Two-dimensional He⁺ in a harmonic wire, odd in z: a moment bootstrap for the energy, and which identities to add

An electron moves in the xz plane at distance r from a charge 2 fixed at the origin, and at distance ρ from the z axis. A harmonic trap centred on the origin has frequency 0 along z and 2.5 across. E is the lowest level that is odd in z. In atomic units
  H = −∇²/2 + V, with V = 25ρ²/8 − 2/r.
A large variational calculation gives E ≈ −0.07700 (computed), and the continuum for this symmetry starts at 1.25. The task is to prove a lower bound without a basis set.

The configurations are 0 ≤ ρ ≤ r. The lowest state is unique and has no nodes beyond those that its symmetry forces, so it is χ times a function of r and ρ², where χ = z. As ∇²χ = 0, ∇²(χf) = χΔf, where Δf = ∇²f + 2∇χ·∇f/χ. Then, off the axis,
  |∇r|² = 1, |∇ρ|² = 1, ∇r·∇ρ = ρ/r, Δr = 3/r, Δρ = 0.

Let ψ be the lowest state, ⟨X⟩ the mean of X with weight |ψ|², and g = ∇ ln(ψ/χ). For any function f, ⟨f(H − E)⟩ = 0, which after integrating by parts reads
  ⟨f|g|²/2 + f(V − E) − Δf/4⟩ = 0.
For any vector field Y, integrating by parts gives
  ⟨Y·g + div Y/2⟩ = 0,
where div includes the weight |χ|², so that div(h∇v) = ∇h·∇v + hΔv. Here Y and ∇f must stay bounded near the charges, have no jumps, and grow at most like a power, so that no boundary term is left. The bootstrap keeps a few of these identities, forgets that they come from a wave function, and allows any probability distribution of the configuration and of g that satisfies them. The bound is the lowest energy of any allowed distribution. An identity that this distribution already satisfies can't improve it alone. One that it violates may not either, if other distributions tie with it. To prove a bound, add the identities with multipliers, so that f and Y become sums, and κ multiplies the virial theorem, ⟨|g|²/2 − V′/2⟩ = 0, where V′ is the derivative of V with respect to a dilation, which multiplies each term by its degree in length. Completing the square in g gives
  ⟨f(V − E) − κV′/2 − Δf/4 + div Y/2 − |Y|²/(2(f + κ))⟩ ≤ 0, provided that f ≥ 0 and f + κ ≥ 0.
So if the function in these brackets is nowhere negative with E₀ in place of E, then (E − E₀)⟨f⟩ ≥ 0, and E ≥ E₀. “Proved” means that this was verified rigorously for all configurations by Bernstein subdivision. Proved bounds are rounded down, and the gaps and their percentages come from the bounds and E as printed. Limits are for ε → 0⁺, and a vanishing probability can still add to a mean that is large there. The distributions are rounded, so they meet even the kept identities only to within about 3% of their terms.

Each round scans a list of 17 simple identities for single additions, taking each f with its matching Y. It also looks for groups, by adding all the identities up to some degree and, if they gain, dropping the least useful in turn. It sets aside additions that gain too little, are numerically doubtful, or would bring more than 6 new identities or 17 in all. Of the rest it keeps the one with the largest estimate of ln(old gap/new gap)/(n + 1), even if another has a better bound. Here n is the number of identities added, and the gap is to the computed E. Any other additions shown are picked afterwards, and only if their bounds are worse and don't nearly tie. The tests on the distributions also come afterwards, and play no part in the choice.

Start with (1) and (2):
  (1) f = 1: ⟨|g|²⟩/2 + 25⟨ρ²⟩/8 − 2⟨1/r⟩ − E = 0.
  (2) Y = ∇r: ⟨∇r·g⟩ + 3⟨1/r⟩/2 = 0.
With f = 1 and Y = 1.34∇r, E ≥ −0.9 is proved, which leaves a gap of 0.82 to the computed E.
The allowed distribution with the lowest energy is about this one (computed), which no wave function has:
  probability 0.89 at r = 1, ρ = 0 (along the axis), with g = −1.34∇r
  probability 0.11 at r = 1/ε, ρ = 0 (far away, along the axis), with g = −1.34∇r

Round 1. Some of the candidate identities, tested on this distribution with E = −0.9:
  (3) f = r: ⟨r|g|²⟩/2 − 3⟨1/r⟩/4 − 2 + 25⟨rρ²⟩/8 − E⟨r⟩ = 0.
    Here the left side tends to +∞.
  (4) Y = r∇r: ⟨r∇r·g⟩ + 2 = 0.
    Here the left side tends to −∞.
  (5) Y = ρ∇ρ: ⟨ρ∇ρ·g⟩ + 1/2 = 0.
    Here the left side is 0 + 0.500 ≈ 0.500.
  (6) f = ρ²: ⟨ρ²|g|²⟩/2 − 1/2 − 2⟨ρ²/r⟩ + 25⟨ρ⁴⟩/8 − E⟨ρ²⟩ = 0.
    Here the left side is 0 − 0.500 + 0 + 0 + 0 ≈ −0.500.
  (7) Y = ρ²∇r: ⟨ρ²∇r·g⟩ + 5⟨ρ²/r⟩/2 = 0.
    Here the left side is 0 + 0 ≈ 0.00.
  (8) The virial theorem, from ⟨[H, G]⟩ = 0 for the generator G of dilations: ⟨|g|²⟩/2 − ⟨1/r⟩ − 25⟨ρ²⟩/8 = 0.
    Here the left side is 0.898 − 0.890 + 0 ≈ 0.008.
Adding identities to those kept so far would give (computed):
  (3) and (4): no gain (meaning under about 1% of what is left to gain)
  (5): E ≥ −0.40
  (6) and (7): no gain
  (8): no gain
Keep (5). With f = 1 and Y = 1.42∇r + 1.2ρ∇ρ, E ≥ −0.41 is proved, which leaves a gap of 0.33.
The allowed distribution with the lowest energy is about this one (computed), which no wave function has:
  probability 0.54 at r = 0.47, ρ = 0.47 (perpendicular to the axis), with g = −1.42∇r − 0.564∇ρ
  probability 0.46 at r = 1/ε, ρ = 0 (far away, along the axis), with g = −1.42∇r

Round 2. Some of the candidate identities, tested on this distribution with E = −0.41:
  (8) as above.
    Here the left side is 1.53 − 1.15 − 0.37 ≈ 0.01.
  (9) f = r³: ⟨r³|g|²⟩/2 − 15⟨r⟩/4 − 2⟨r²⟩ + 25⟨r³ρ²⟩/8 − E⟨r³⟩ = 0.
    Here the left side tends to +∞.
  (10) Y = r³∇r: ⟨r³∇r·g⟩ + 3⟨r²⟩ = 0.
    Here the left side tends to −∞.
  (11) f = rρ²: ⟨rρ²|g|²⟩/2 − ⟨r⟩/2 − 7⟨ρ²/r⟩/4 − 2⟨ρ²⟩ + 25⟨rρ⁴⟩/8 − E⟨rρ²⟩ = 0.
    Here the left side tends to −∞.
  (12) Y = rρ²∇r: ⟨rρ²∇r·g⟩ + 3⟨ρ²⟩ = 0.
    Here the left side is −0.111 + 0.358 ≈ 0.247.
  (3) as above.
    Here the left side tends to +∞.
  (4) as above.
    Here the left side tends to −∞.
  (6) as above.
    Here the left side is 0.235 − 0.500 − 0.508 + 0.082 + 0.049 ≈ −0.642.
  (7) as above.
    Here the left side is −0.237 + 0.635 ≈ 0.398.
Adding identities to those kept so far would give (computed):
  (8): no gain
  (9) and (10): E ≥ −0.38
  (11) and (12): no gain
  (3) and (4): E ≥ −0.38
  (6) and (7): E ≥ −0.14
Keep (6) and (7). Leaving one of them out would give, for example (computed):
  (6) alone: no gain
With f = 1 + 0.33ρ² and Y = (1.334 + 1.4ρ²)∇r + 1.82ρ∇ρ, E ≥ −0.146 is proved, which leaves a gap of 0.069.
The allowed distribution with the lowest energy is about this one (computed), which no wave function has:
  probability 0.8 at r = 1/ε + 0.16, ρ = 0.16 (far away, along the axis), with g = −1.36∇r − 0.29∇ρ
  probability 0.2 at r = 0.78, ρ = 0.78 (perpendicular to the axis), with g = −1.82∇r − 1.18∇ρ
  probability 0.87ε at r = ε, ρ = 0 (at the origin, along the axis), with g = −1.33∇r

Round 3. Some of the candidate identities, tested on this distribution with E = −0.146:
  (13) f = r²: ⟨r²|g|²⟩/2 − 2 − 2⟨r⟩ + 25⟨r²ρ²⟩/8 − E⟨r²⟩ = 0.
    Here the left side tends to +∞.
  (14) Y = r²∇r: ⟨r²∇r·g⟩ + 5⟨r⟩/2 = 0.
    Here the left side tends to −∞.
  (15) Y = ρ³∇ρ: ⟨ρ³∇ρ·g⟩ + 3⟨ρ²⟩/2 = 0.
    Here the left side is −0.286 + 0.213 ≈ −0.073.
  (8) as above.
    Here the left side is 1.67 − 1.13 − 0.44 ≈ 0.10.
  (3) as above.
    Here the left side tends to +∞.
  (4) as above.
    Here the left side tends to −∞.
Adding identities to those kept so far would give (computed):
  (13) and (14): E ≥ −0.139
  (15): E ≥ −0.122
  (8): E ≥ −0.140
  (3) and (4): E ≥ −0.140
Keep (15). With f = 1 + 0.13ρ² and Y = (1.334 + 1.1ρ²)∇r + (1.665ρ − 0.31ρ³)∇ρ, E ≥ −0.124 is proved, which leaves a gap of 0.047.

Round 4. Some of the candidate identities:
  (16) Y = rρ∇ρ: ⟨rρ∇ρ·g⟩ + ⟨r⟩/2 + ⟨ρ²/r⟩/2 = 0.
Adding identities to those kept so far would give (computed):
  (13) and (14): E ≥ −0.117
  (8): E ≥ −0.122
  (3), (4), (8), (13) and (16): E ≥ −0.084
Keep (3), (4), (8), (13) and (16). Leaving one of them out would give, for example (computed):
  (3), (4), (8) and (16) alone: E ≥ −0.089
  (3), (4), (13) and (16) alone: E ≥ −0.090
With f = 1 + 0.473r + 0.009r² + 0.02ρ², Y = (1.69 + 0.848r + 0.24ρ²)∇r + (0.819ρ + 1.4rρ − 0.07ρ³)∇ρ and κ = 0.18, E ≥ −0.0838 is proved, which leaves a gap of 0.0068.

Round 5. Some of the candidate identities:
  (17) Y = r²ρ∇ρ: ⟨r²ρ∇ρ·g⟩ + ⟨r²⟩/2 + ⟨ρ²⟩ = 0.
Adding identities to those kept so far would give (computed):
  (9) and (10): E ≥ −0.0821
  (9), (12) and (17): E ≥ −0.0814
  (14): E ≥ −0.0830
Keep (9), (12) and (17). Leaving one of them out would give, for example (computed):
  (12) and (17) alone: E ≥ −0.0826
  (9) and (12) alone: E ≥ −0.0820
With f = 1 + 0.492r + 0.006r² − 0.0008ρ² + 0.0003r³, Y = (1.6936 + 0.85r + 0.236ρ² + 0.08rρ²)∇r + (0.866ρ + 1.4rρ − 0.016r²ρ − 0.15ρ³)∇ρ and κ = 0.17, E ≥ −0.0816 is proved, which leaves a gap of 0.0046.
One more round was tried, but did not end in a better proved bound.

With 14 identities, the gap is 0.56% of the first one, and 0.35% of the binding energy.